Two-mode Dicke model of 20 + 5 qubits with a direct dipole coupling

Qubits with Pauli matrices X, Y, Z form groups of N = 20 and 5, and Σₛ sums over group s. They couple to two untruncated modes through q = a + a†, q′ = b + b† and yₛ = ΣₛXᵢ/√Nₛ. In units of a's quantum,
H = a†a + 2.25b†b + 0.25Σ₁Zᵢ + 0.5Σ₂Zᵢ + 0.5qy₁ + 0.5qy₂ − 0.6q′y₁ + 0.5q′y₂ − 0.1y₁².
Enclose the ground energy E over all spin sectors, and ⟨q²⟩.

Bounds are rounded outwards (lower ones down, upper ones up), and product states' energies are rounded up. Gaps come from the printed numbers.

With |A|² = A†A, a†a = |a − a†|²/4 + q²/4 − 1/2, so the commuting coordinates x = (q, q′, y₁, y₂) have the potential xᵀKx/4, with K = [1, 0, 1, 1; 0, 2.25, −1.2, 1; 1, −1.2, −0.4, 0; 1, 1, 0, 0]. The qubits' splittings are Δ = 0.5, 1. If each group were an oscillator (Holstein–Primakoff), the squared frequencies would be the eigenvalues of diag(1, 2.25, 0.5, 1)(K + diag(0, 0, 0.5, 1)), so z⁴ − 7.1125z³ + 6.108125z² + 8.1275z + 1.18125 = 0 and z ≈ −0.577, −0.172, 2.05, 5.82. A negative root means that ⟨X⟩ = 0 is unstable at large N, so there is no estimate. A product state with ⟨X⟩ = 0.975, 0.912, and each mode in its best Gaussian state, gives E ≤ −15.4143. Ritz's method on 18240 permutation-symmetric states about it gives E ≤ −15.4463, a gain of C ≈ 0.0320.

From below, subtract |A|²/4 for one operator A on each mode and each qubit, as if the ground state were a Gaussian in x.
For a: A = (a − a†) + 0.97q − 0.007q′ + 1.07y₁ + 0.758y₂. Its commutator leaves (0.97 − 1)/2 = −0.015.
For b: A = 1.5(b − b†) − 0.01q + 1.495q′ − 0.771y₁ + 0.576y₂. Its commutator leaves (2.2425 − 2.25)/2 = −0.00375.
For a qubit of group 1: A = −icY + 1.502(X − y₁/√20) + (0.09q − 0.043q′ + 0.188y₁ − 0.081y₂)/√20. Its own X has the weight 1.502 + (0.188 − 1.502)/20 = 1.4363, so c = 0.5/1.4363 ≈ 0.34812 makes the commutator supply 0.25Z. In the sum over the group, Σ(X − y/√N)² = N − y² and its cross terms cancel, so the group costs 20(c² + 1.502²)/4 ≤ 11.886.
For a qubit of group 2: A = −icY + 1.57(X − y₂/√5) + (0.223q + 0.113q′ − 0.282y₁ + 1.245y₂)/√5. Its own X has the weight 1.57 + (1.245 − 1.57)/5 = 1.505, so c = 1/1.505 ≈ 0.66445, and the cost is 5(c² + 1.57²)/4 ≤ 3.633.
Let W's rows be the linear forms in x that end each A. What is left of K is
K + diag(0, 0, 1.502², 1.57²) − WᵀW = [0.001171, 0.000411, 0.000356, 0.000155; 0.000411, 0.000308, 0.000085, 0.000018; 0.000356, 0.000085, 0.001795, −0.000646; 0.000155, 0.000018, −0.000646, 0.001974].
That is positive semidefinite, with the nonzero pivots 0.0012, 1.6e-4, 0.0017, 0.0017, so E ≥ −0.015 − 0.00375 − 11.886 − 3.633 = −15.53775.

With more digits, and with parts of W left out:
restriction | lower bound | gap/C | time
no x in the modes' A (adiabatic) | −17.040 | 50 | 10 ms
W diagonal | −17.131 | 53 | 10 ms
no q or q′ in the qubits' A | −15.550 | 3.2 | 10 ms
no y in the modes' A | −16.251 | 25 | 10 ms
no restriction | −15.5250 | 2.5 | 10 ms

Re-optimized squares give H + 0.05q² ≥ −13.8357 and H − 0.01q² ≥ −15.9581. Subtracting E ≤ −15.4463 and dividing shows 32.212 ≤ ⟨q²⟩ ≤ 51.18 in the ground state, where a's vacuum has 1.

With one thing changed, and C taken afresh in each row:
change | product state's ⟨X⟩ | its energy | oscillator estimate | E | gap/C
mode–qubit couplings × 0.25 | 0, 0 | −7.6000 | unstable | [−7.6973, −7.6931] | 0.045
× 0.5 | 0.787, 0.271 | −8.195 | unstable | [−8.358, −8.282] | 0.87
× 0.75 | 0.935, 0.737 | −10.712 | unstable | [−10.863, −10.779] | 1.3
× 1.5 | 0.994, 0.983 | −30.2677 | unstable | [−30.3275, −30.2764] | 5.9
× 2 | 0.998, 0.994 | −51.6454 | unstable | [−51.6817, −51.6488] | 9.7
each N × 4 | 0.975, 0.912 | −61.642 | unstable | [−61.749, −61.672] | 2.6
each N × 20 | 0.975, 0.912 | −308.193 | unstable | [−308.299, −308.223] | 2.5